Frustrating spins 1/2 and 5/2 on an 8-site fragment of the face-centred cubic lattice

Sites 1, 2, 5, 6, 7 have spin s = 1/2; sites 3, 4, 8 have spin s = 5/2. H = Σ J Sᵢ·Sⱼ over 14 bonds:
J = 2 on 1–4, 2–4, 4–5, 4–6, 4–7, 5–8, 6–8, 7–8
J = −1 on 1–2, 3–4
J = x on 1–5, 2–7, 4–8, 5–7
As x rises from 0, bound the first point x* at which the ground state's total spin changes.

Bounds are rounded outwards (lower ones down, upper ones up), and the intercepts and slopes of the states' lines are rounded up. Percentages come from the printed bounds.

Write H = A + xB. For x ≤ 0, Lieb–Mattis applies to the sublattices {1,2,5,6,7} and {3,4,8}, of spins 5×1/2 = 5/2 and 3×5/2 = 15/2, so S = 5. Let E be the lowest energy with S = 5, and F that of the other 10 sectors. Certified diagonalization (<0.1 s) gives, at x = 0:
S | multiplets | energy ≥ | slope ⟨B⟩ ≤
1 | 93 | −21.829 | 0.220
2 | 139 | −24.416 | 0.767
3 | 155 | −26.577 | 2.512
4 | 141 | −28.551 | 4.553
5 | 112 | −30.416 | 6.740
6 | 80 | −25.970 | 6.518
7 | 49 | −19.941 | 6.432
8 | 23 | −10.804 | 6.661
The 3 sectors left out have energy ≥ −19.008.

Split B into solvable pieces, with S(…) summing spins:
  0.5 S₅·S(1,7) ≥ −0.5×(1/2)×(1 + 1) = −0.5; likewise S₇·S(2,5)
  0.5 S₁·S₅ ≥ −0.5×(1/2)×(1/2 + 1) = −0.375; likewise S₂·S₇
  S₄·S₈ ≥ −(5/2)×(5/2 + 1) = −8.75
Pairs in several pieces get their full J: 2×0.5 = 1 on 1–5, 5–7 (and pairs equivalent by symmetry). So B ≥ −2×0.5 − 2×0.375 − 8.75 = −10.5. By Weyl, F ≥ −28.551 − 10.5x while E's state at x = 0 gives E ≤ −30.415 + 6.74x, so x* ≥ 1.864/17.24 ≥ 0.108.

E and F are concave, so they lie above their chords and below their states' lines ⟨A⟩ + x⟨B⟩. The spin holds while one of E's lines is under F's chords, and has changed once one of F's lines is under E's chords. A coarse scan first finds the spin changed at x = 1, so start there.
x = 1: E ≥ −24.078 with line −29.461 + 5.384x, and F ≥ −26.318 (S = 2) with line −22.515 − 3.802x.
  −30.415 + 6.74x minus F's chord is −1.864 at 0 and 2.643 at 1, so x* ≥ 1×1.864/4.507 ≥ 0.41.
  −22.515 − 3.802x minus E's chord is 7.901 at 0 and −2.239 at 1, so x* ≤ 1×7.901/10.14 ≤ 0.78.
x = 0.5: E ≥ −27.104 with line −30.332 + 6.459x, and F ≥ −26.653 (S = 4) with line −28.157 + 3.011x.
  [0, 0.5] is safe: at worst, at 0.5, −27.102 < −26.653.
  −30.332 + 6.459x minus F's chord is −0.4495 at 0.5 and 2.445 at 1, so x* ≥ 0.5 + 0.5×0.4495/2.8945 ≥ 0.577.
  −28.157 + 3.011x minus E's chord is 0.4525 at 0.5 and −1.068 at 1, so x* ≤ 0.5 + 0.5×0.4525/1.5205 ≤ 0.649.
x = 0.7: E ≥ −25.835 with line −30.178 + 6.205x, and F ≥ −26.115 (S = 4) with line −27.769 + 2.365x.
  −30.178 + 6.205x minus F's chord is −0.4225 at 0.5 and 0.2805 at 0.7, so x* ≥ 0.5 + 0.2×0.4225/0.703 ≥ 0.6201.
  −27.769 + 2.365x minus E's chord is 0.5175 at 0.5 and −0.2785 at 0.7, so x* ≤ 0.5 + 0.2×0.5175/0.796 ≤ 0.6301.
x = 0.625: E ≥ −26.3046 with line −30.2524 + 6.3167x, and F ≥ −26.301 (S = 4) with line −27.9311 + 2.6085x.
  [0.5, 0.625] is safe: at worst, at 0.625, −26.304 < −26.301.
  −30.2524 + 6.3167x minus F's chord is −0.0034625 at 0.625 and 0.28429 at 0.7, so x* ≥ 0.625 + 0.075×0.0034625/0.2877525 ≥ 0.6259.
  −27.9311 + 2.6085x minus E's chord is 0.0038125 at 0.625 and −0.27015 at 0.7, so x* ≤ 0.625 + 0.075×0.0038125/0.2739625 ≤ 0.6261.

So 0.6259 ≤ x* ≤ 0.6261. The width is 0.032% of the lower end, and Weyl's bound reached 17% of that end. To first order in x, S = 4 would cross at (−28.551 + 30.416)/(6.74 − 4.553) ≈ 0.853. Classical spins start to cant near 0.587. Further diagonalization finds a ground state with S = 4 at x = 0.628; S = 2 at x = 1, 1.5, 2, 3, 5 and 10.